The curvature of the energy in N for hard-core bosons on a square antiprism

The bonds ⟨ij⟩ are 1–2, 1–3, 1–7, 1–8, 2–3, 2–4, 2–8, 3–4, 3–5, 4–5, 4–6, 5–6, 5–7, 6–7, 6–8, 7–8. N bosons, at most one to a site, have H = Σ [V nᵢnⱼ − t(bᵢ†bⱼ + bⱼ†bᵢ)]. With E(N) the lowest eigenvalue, is G = E(N + 1) + E(N − 1) − 2E(N) positive?
  N = 3; t = 1; V = 2

Bounds are rounded outwards (lower ones down, upper ones up). Percentages come from the rounded numbers as printed.

Take N = 2. No off-diagonal element is positive, so by Perron–Frobenius some ground state is nonnegative and has every symmetry. Up to the site permutations (1 2 3 4 5 6 7 8) and (1 3)(4 8)(5 7), the amplitudes (with their weights) are ψ₁ on 11000000 (8), ψ₂ on 10100000 (8), ψ₃ on 10010000 (8), ψ₄ on 10001000 (4). The weight w counts the configurations that share an amplitude. H is symmetric for the squared norm Σ wψ², and ⟨H⟩ = Σ wψ(Hψ)/Σ wψ². On the amplitudes, H acts as
  (Hψ)₁ = −2ψ₂ − 2ψ₃
  (Hψ)₂ = −2ψ₁ + 2ψ₂ − 2ψ₃ − 2ψ₄
  (Hψ)₃ = −2ψ₁ − 2ψ₂ − 2ψ₃ − 2ψ₄
  (Hψ)₄ = −4ψ₂ − 4ψ₃
For any positive ψ, the lowest level is a weighted average of the entry-by-entry ratios Hψ/ψ, as the overlap of ψ with that nonnegative ground state shows. So the least ratio is a lower bound (Barta), while ⟨H⟩ is an upper bound. ψ = (20, 24, 39, 40) gives Hψ = (−126, −150, −246, −252), with ratios of about −6.3, −6.25, −6.31, −6.3. The least gives E(2) ≥ −82/13 ≥ −6.3077, and ⟨H⟩ = (−20160 − 28800 − 76752 − 40320)/(3200 + 4608 + 12168 + 6400) = −6918/1099 ≤ −6.2948.

Take N = 3. The amplitudes (with their weights) are ψ₁ on 11100000 (8), ψ₂ on 11010000 (16), ψ₃ on 11001000 (16), ψ₄ on 10101000 (8), ψ₅ on 10100100 (8). Now
  (Hψ)₁ = 6ψ₁ − 4ψ₂ − 2ψ₃
  (Hψ)₂ = −2ψ₁ + 3ψ₂ − 3ψ₃ − ψ₄ − ψ₅
  (Hψ)₃ = −ψ₁ − 3ψ₂ − ψ₃ − ψ₄ − 2ψ₅
  (Hψ)₄ = −2ψ₂ − 2ψ₃ + 2ψ₄ − 2ψ₅
  (Hψ)₅ = −2ψ₂ − 4ψ₃ − 2ψ₄
ψ = (14, 22, 36, 24, 39) gives Hψ = (−76, −133, −218, −146, −236), with ratios of about −5.43, −6.05, −6.06, −6.08, −6.05. The least gives E(3) ≥ −73/12 ≥ −6.0834, and ⟨H⟩ = (−8512 − 46816 − 125568 − 28032 − 73632)/(1568 + 7744 + 20736 + 4608 + 12168) ≤ −6.0345.

Take N = 4. The amplitudes (with their weights) are ψ₁ on 11110000 (8), ψ₂ on 11101000 (16), ψ₃ on 11100100 (8), ψ₄ on 11011000 (8), ψ₅ on 11010100 (16), ψ₆ on 11010010 (8), ψ₇ on 11001100 (4), ψ₈ on 10101010 (2). Now
  (Hψ)₁ = 10ψ₁ − 2ψ₂ − 2ψ₃ − 2ψ₄
  (Hψ)₂ = −ψ₁ + 6ψ₂ − ψ₃ − ψ₄ − 2ψ₅ − ψ₆
  (Hψ)₃ = −2ψ₁ − 2ψ₂ + 6ψ₃ − 2ψ₅ − 2ψ₆ − 2ψ₇
  (Hψ)₄ = −2ψ₁ − 2ψ₂ + 6ψ₄ − 2ψ₅ − 2ψ₆ − 2ψ₇
  (Hψ)₅ = −2ψ₂ − ψ₃ − ψ₄ + 4ψ₅ − 2ψ₆ − ψ₇ − ψ₈
  (Hψ)₆ = −2ψ₂ − 2ψ₃ − 2ψ₄ − 4ψ₅ + 6ψ₆
  (Hψ)₇ = −4ψ₃ − 4ψ₄ − 4ψ₅ + 4ψ₇
  (Hψ)₈ = −8ψ₅ + 8ψ₈
ψ = (9, 14, 23, 23, 24, 23, 38, 17) gives Hψ = (−30, −42, −78, −78, −79, −78, −128, −56), with ratios of about −3.33, −3, −3.39, −3.39, −3.29, −3.39, −3.37, −3.29. The least gives E(4) ≥ −78/23 ≥ −3.3914, and ⟨H⟩ = (−2160 − 9408 − 14352 − 14352 − 30336 − 14352 − 19456 − 1904)/(648 + 3136 + 4232 + 4232 + 9216 + 4232 + 5776 + 578) ≤ −3.3173.

Hence G ≥ −3.3914 − 6.3077 − 2·(−6.0345) = 2.3699 and G ≤ −3.3173 − 6.2948 − 2·(−6.0834) = 2.5547, a range of 7.5% of the uncertified numerical value 2.458. So G > 0, and at any chemical potential μ strictly between 0.2732 and 2.6431, E − μN is lower at N = 3 than at 2 or 4.